Casimir bounds for V₁₆ as a polyhedron of 10 quadrilaterals and 2 hexagons

Sites 1, 3, 5, 7, 8, 9, 10, 12, 14, 16 are V⁴⁺ (s = 1/2); sites 2, 4, 6, 11, 13, 15 are V³⁺ (s = 1). H = Σ J Sᵢ·Sⱼ over 26 bonds (model values, cm⁻¹):
J = 200 on 3–12, 5–8, 5–14, 7–8, 7–10, 8–9, 9–10, 9–14
J = 60 on the path 1–2–…–7, the path 10–11–…–16, 1–4, 1–6, 2–7, 10–15, 11–16, 13–16
Bound E₀, the lowest of its 746,496 energies, by splitting H into solvable pieces.

Bounds are rounded outwards (lower ones down, upper ones up). Gaps, the slack and its shares come from the printed numbers.

If H is a sum of pieces, E₀ is at least the sum of their lowest eigenvalues. S(A) sums the spins on the sites A, so S(A)² = Σ s(s+1) + 2Σ Sᵢ·Sⱼ. Two such spins of sizes a and b, coupled to c (written a ⊗ b → c), have S(A)·S(B) = [c(c+1) − a(a+1) − b(b+1)]/2. Images are under the 4 symmetries generated by (2 4)(5 7)(10 14)(11 13) and (1 16)(2 13)(3 12)(4 11)(5 10)(6 15)(7 14)(8 9).

Minimizing each bond, E₀ ≥ −18×60×(1/2)×(1 + 1) − 8×200×(1/2)×(1/2 + 1) = −2280. That would need S₅·S(4,6,8,14) = −2×1 − 2×0.75 = −3.5, below its minimum −2.

A star is a site with some of its neighbours. A linear program shares the couplings among stars:
  60 S₅·S(4,6,8,14) ≥ −60×(1/2)×(3 + 1) = −120; likewise S₇·S(2,6,8,10), S₁₀·S(7,9,11,15) and S₁₄·S(5,9,13,15)
  60 S₁·S(2,4,6) ≥ −60×(1/2)×(3 + 1) = −120; likewise S₁₆·S(11,13,15)
  60 S₃·S(2,4,12) ≥ −60×(1/2)×(5/2 + 1) = −105; likewise S₁₂·S(3,11,13)
  100 S₈·S(5,7,9) ≥ −100×(1/2)×(3/2 + 1) = −125; likewise S₉·S(8,10,14)
  40 S₅·S(8,14) ≥ −40×(1/2)×(1 + 1) = −40; likewise S₇·S(8,10), S₁₀·S(7,9) and S₁₄·S(5,9)
  80 S₃·S₁₂ ≥ −80×(1/2)×(1/2 + 1) = −60
Pairs in several pieces get their full J: 80 + 2×60 = 200 on 3–12; 100 + 60 + 40 = 200 on 5–8; 2×60 + 2×40 = 200 on 5–14; 2×100 = 200 on 8–9 (and pairs equivalent by symmetry). So E₀ ≥ −4×120 − 2×120 − 2×105 − 2×125 − 4×40 − 60 = −1400. Bicliques such as S(1,3)·S(2,4) gain nothing.

Any state's mean energy bounds E₀ from above. A collinear state with 2, 4, 6, 8, 10, 12, 14, 16 down satisfies every bond and gives −8×50 − 18×30 = −940. In a coupled state Sᵢ acts as gᵢS(A) (projection theorem), with g = 1 at first. Joining A to B adds the energy K times the product S(A)·S(B), where K = Σ J gᵢgⱼ over the bonds between them:
  Align S(2,4,6) to 3: g = 1/3.
  Align S(3,11,13) to 5/2: g = 1/5 for s = 1/2 and 2/5 for s = 1.
  Align S(5,7) to 1: g = 1/2.
  Align S(8,10,14) to 3/2: g = 1/3.
  S(3,11,13) with S₁₂, 5/2 ⊗ 1/2 → 2: product (6 − 8.75 − 0.75)/2 = −1.75, K = 200×(1/5) + 2×60×(2/5) = 88, energy −154; g scales by (8.75 − 1.75)/6 = 7/6 and −1/6.
  S(3,11,12,13) with S₁₅, 2 ⊗ 1 → 3: product (12 − 6 − 2)/2 = 2, K = 0, energy 0; g scales by (6 + 2)/12 = 2/3 and 1/3.
  S(3,11,12,13,15) with S₁₆, 3 ⊗ 1/2 → 5/2: product (8.75 − 12 − 0.75)/2 = −2, K = 2×60×(14/45) + 60×(1/3) = 172/3, energy −344/3; g scales by (12 − 2)/8.75 = 8/7 and −1/7.
  S₁ with S(2,4,6), 1/2 ⊗ 3 → 5/2: product (8.75 − 0.75 − 12)/2 = −2, K = 3×60×(1/3) = 60, energy −120; g scales by (0.75 − 2)/8.75 = −1/7 and 8/7.
  S(3,11,12,13,15,16) with S(5,7), 5/2 ⊗ 1 → 7/2: product (15.75 − 8.75 − 2)/2 = 2.5, K = 0, energy 0; g scales by (8.75 + 2.5)/15.75 = 5/7 and 2/7.
  S(1,2,4,6) with S(3,5,7,11,12,13,15,16), 5/2 ⊗ 7/2 → 1: product (2 − 8.75 − 15.75)/2 = −11.25, K = 2×60×(8/63)×(8/21) + 4×60×(1/7)×(8/21) = 8320/441, energy −10400/49; g scales by (8.75 − 11.25)/2 = −5/4 and 9/4.
  S(1…7,11,12,13,15,16) with S₉, 1 ⊗ 1/2 → 3/2: product (3.75 − 2 − 0.75)/2 = 0.5, K = 0, energy 0; g scales by (2 + 0.5)/3.75 = 2/3 and 1/3.
  S(1…7,9,11,12,13,15,16) with S(8,10,14), 3/2 ⊗ 3/2 → 0: product (0 − 3.75 − 3.75)/2 = −3.75, K = 4×200×(3/14)×(1/3) + 3×200×(1/3)×(1/3) + 2×60×(1/3)×(8/21) + 2×60×(1/3)×(20/49) = 22840/147, energy −28550/49.
So E₀ ≤ −154 − 344/3 − 120 − 10400/49 − 28550/49 < −1183.5, with S = 0.

method | certified E₀ | relative gap to −1277.6
26 bonds | ≥ −2280.0 | 78%
+ 92 stars | ≥ −1400.0 | 9.6%
+ 10 bicliques | ≥ −1400.0 | 9.6%
+ mixtures of S(A)², S(B)², S(A)·S(B) on pairs, ≤ 6 connected sites, stars or bicliques (0.8 s) | ≥ −1400.0 | 9.6%
SDP, ⟨O†O⟩ ≥ 0 for O linear in the spins (42 moments, <0.1 s) | ≥ −2522.8 | 97.5%
SDP, O quadratic (1710 moments, 4 s) | ≥ −1285.8 | 0.64%
collinear | ≤ −940.0 | 26%
coupled | ≤ −1183.5 | 7.4%
matrix-product state (80 multiplets kept, S = 0, 1 s) | ≤ −1277.6 | 0

Uncertified ⟨Sᵢ·Sⱼ⟩, averaged over images, in the matrix-product state (coupled state in brackets): −0.662 (−0.644) on 1–2, −0.658 (−0.667) on 1–6, −0.591 (−0.622) on 2–3, −0.533 (−0.544) on 2–7, −0.478 (−0.350) on 3–12, −0.569 (−0.561) on 5–6, −0.378 (−0.342) on 5–8, −0.387 (−0.268) on 5–14, −0.404 (−0.417) on 8–9. The last split's slack, −1277.6 + 1400 = 122.4, divides among its pieces by how far their means in that state (from unrounded correlations) exceed their minima:
piece | mean | minimum | share with images
40 S₅·S(8,14) | −30.6 | −40 | 31%
60 S₅·S(4,6,8,14) | −112.0 | −120 | 26%
80 S₃·S₁₂ | −38 | −60 | 18%
100 S₈·S(5,7,9) | −116.0 | −125 | 15%
60 S₃·S(2,4,12) | −99.5 | −105 | 9%
60 S₁·S(2,4,6) | −118.9 | −120 | 2%
Rounding makes the shares total 101%.